A three-state model of the double occupancy of N1 in 1H-1,2,4-triazole, bounded by hand

1H-1,2,4-Triazole, C₂H₃N₃, is the planar ring NH–N–CH–N–CH, numbered 1 to 5 in that order. The ring atoms lie on a circle in the yz plane, with z pointing from its centre to N1 and numbers increasing from +z towards +y, and outside bonds are radial. It has N1–N2 = 1.33, N2–C3 = 1.32, C3–N4 = 1.36, N4–C5 = 1.31, C5–N1 = 1.37, N–H = 1.01 and C–H = 1.09 Å. Take the Coulomb Hamiltonian Ĥ of 6 π electrons (30 more are frozen) in 5 orbitals: π₁² π₂² π₃² of Hartree–Fock (RHF) in cc-pVDZ, and the 2 virtual π combinations closest to the STO-3G space. A is the double occupancy of N1, n↑n↓ in its atomic π orbital. Atomic orbitals are the valence STO-3G functions, projected on the active orbitals and Löwdin-orthogonalized.

Keep only the RHF determinant Φ and the normalized parts π₃² → π₄² of ĤΦ and π₂ → π₄ of AΦ. In that order, rounding defines a finite model. With rows separated by semicolons, the energy above Φ's, in 0.01 Eh, is
H = [0, 9, 0; 9, 69, −1; 0, −1, 44],
and A = 0.6297 + 0.01B, with
B = [0, 2, 29; 2, 22, −3; 29, −3, −3].
Enclose ⟨B⟩ in the lowest eigenvector ψ of H, whose eigenvalue is E₀. Bounds are rounded outwards.

The bounds on s² and 2sΔ, and the second proof's energy U, are rounded up before they are used. Widths and the percentage come from the printed numbers.

Without its first row and column, H has Gershgorin discs that start at 69 − 1 = 68 and 44 − 1 = 43. By interlacing, its second eigenvalue is at least β = 43. The discs of B give −35 ≤ B ≤ 31. A trial vector with mean energy U and variance σ² is within an angle of ψ whose sine s obeys s² ≤ σ²/(σ² + (β − U)²). If B has mean b and variance Δ² in it, splitting ψ along and across it gives b − 2sΔ − s²(b + 35) ≤ ⟨B⟩ ≤ b + 2sΔ + s²(31 − b).

Φ itself has U = b = 0, σ² = 9² = 81 and Δ² = 2² + 29² = 845. So s² ≤ 81/(81 + 43²) ≈ 0.0420, 2sΔ ≤ 12.0, and ⟨B⟩ lies in [−14, 14].

First-order perturbation theory gives (1, −9/69, 0/44), and 20 times that rounds to v = (20, −3, 0). Then v·v = 409, Hv = (−27, −27, 3) and Bv = (−6, −26, 589), so U = −459/409 ≈ −1.12225, σ² = 1467/409 − U² ≈ 2.3274, b = −42/409 ≈ −0.103 and Δ² = 347633/409 − b² ≈ 849.9. So s² ≤ 2.3274/(2.3274 + 44.122²) ≈ 0.00120, 2sΔ ≤ 2.02, and ⟨B⟩ lies in [−2.2, 2.0].

Correcting each entry but the first by its residual over H_ii − U gives (20, −3 + 30.4/70.1, −3/45.1), and 5 times that rounds to v = (100, −13, 0). Then v·v = 10169, Hv = (−117, 3, 13) and Bv = (−26, −86, 2939), so U = −11739/10169 ≈ −1.1543908, σ² = 13867/10169 − U² ≈ 0.031036, b = −1482/10169 ≈ −0.146 and Δ² = 8645793/10169 − b² ≈ 850.2. So s² ≤ 0.031036/(0.031036 + 44.154²) ≈ 1.60×10⁻⁵, 2sΔ ≤ 0.234, and ⟨B⟩ lies in [−0.39, 0.09].

Correcting each entry but the first by its residual over H_ii − U gives (100, −13 + 12/70.2, −13/45.2), and 5 times that rounds to v = (500, −64, −1). Then v·v = 254097, Hv = (−576, 85, 20) and Bv = (−157, −405, 14695), so U = −293460/254097 ≈ −1.15491328, σ² = 339401/254097 − U² ≈ 0.0018896, b = −67275/254097 ≈ −0.265 and Δ² = 216131699/254097 − b² ≈ 850.5. So s² ≤ 0.0018896/(0.0018896 + 44.155²) ≈ 9.70×10⁻⁷, 2sΔ ≤ 0.0575, and ⟨B⟩ lies in [−0.33, −0.20].

A second proof needs no gap. If H + λB − L is positive, its mean in ψ gives λ⟨B⟩ ≥ L − E₀ ≥ L − U, with U = −1.15491 from the last v. Each L is just under the lowest eigenvalue of H + λB, found numerically, at the best of 12 round λ of each sign. For λ = 0.002 and L = −1.15566 that matrix is [1.15566, 9.004, 0.058; 9.004, 70.19966, −1.006; 0.058, −1.006, 45.14966]. Eliminating from the last row up, exactly but shown rounded, leaves [1.155585, 9.005292; 9.005292, 70.177245], and finally 1.155585 − 9.005292²/70.177245 ≈ 7×10⁻⁶. All pivots are positive, so ⟨B⟩ ≥ (−1.15566 + 1.15491)/0.002 = −0.375.

For λ = −0.002 and L = −1.15441 that matrix is [1.15441, 8.996, −0.058; 8.996, 70.11041, −0.994; −0.058, −0.994, 45.16041]. Eliminating from the last row up, exactly but shown rounded, leaves [1.154336, 8.994723; 8.994723, 70.088532], and finally 1.154336 − 8.994723²/70.088532 ≈ 9×10⁻⁶. All pivots are positive, so ⟨B⟩ ≤ (−1.15441 + 1.15491)/(−0.002) = −0.25.

The two intervals are about equally wide. Together they put ⟨B⟩ in [−0.33, −0.25], and this model's ⟨A⟩ in [0.6264, 0.6272]. Diagonalization (uncertified) gives E₀ = −1.15495, a second eigenvalue of 44.0 against β = 43, and ⟨B⟩ = −0.313, of whose size the width is 26%. With all ¹A′ states of these orbitals, ⟨A⟩ would be 0.608; the bounds cover neither the truncation nor the rounding.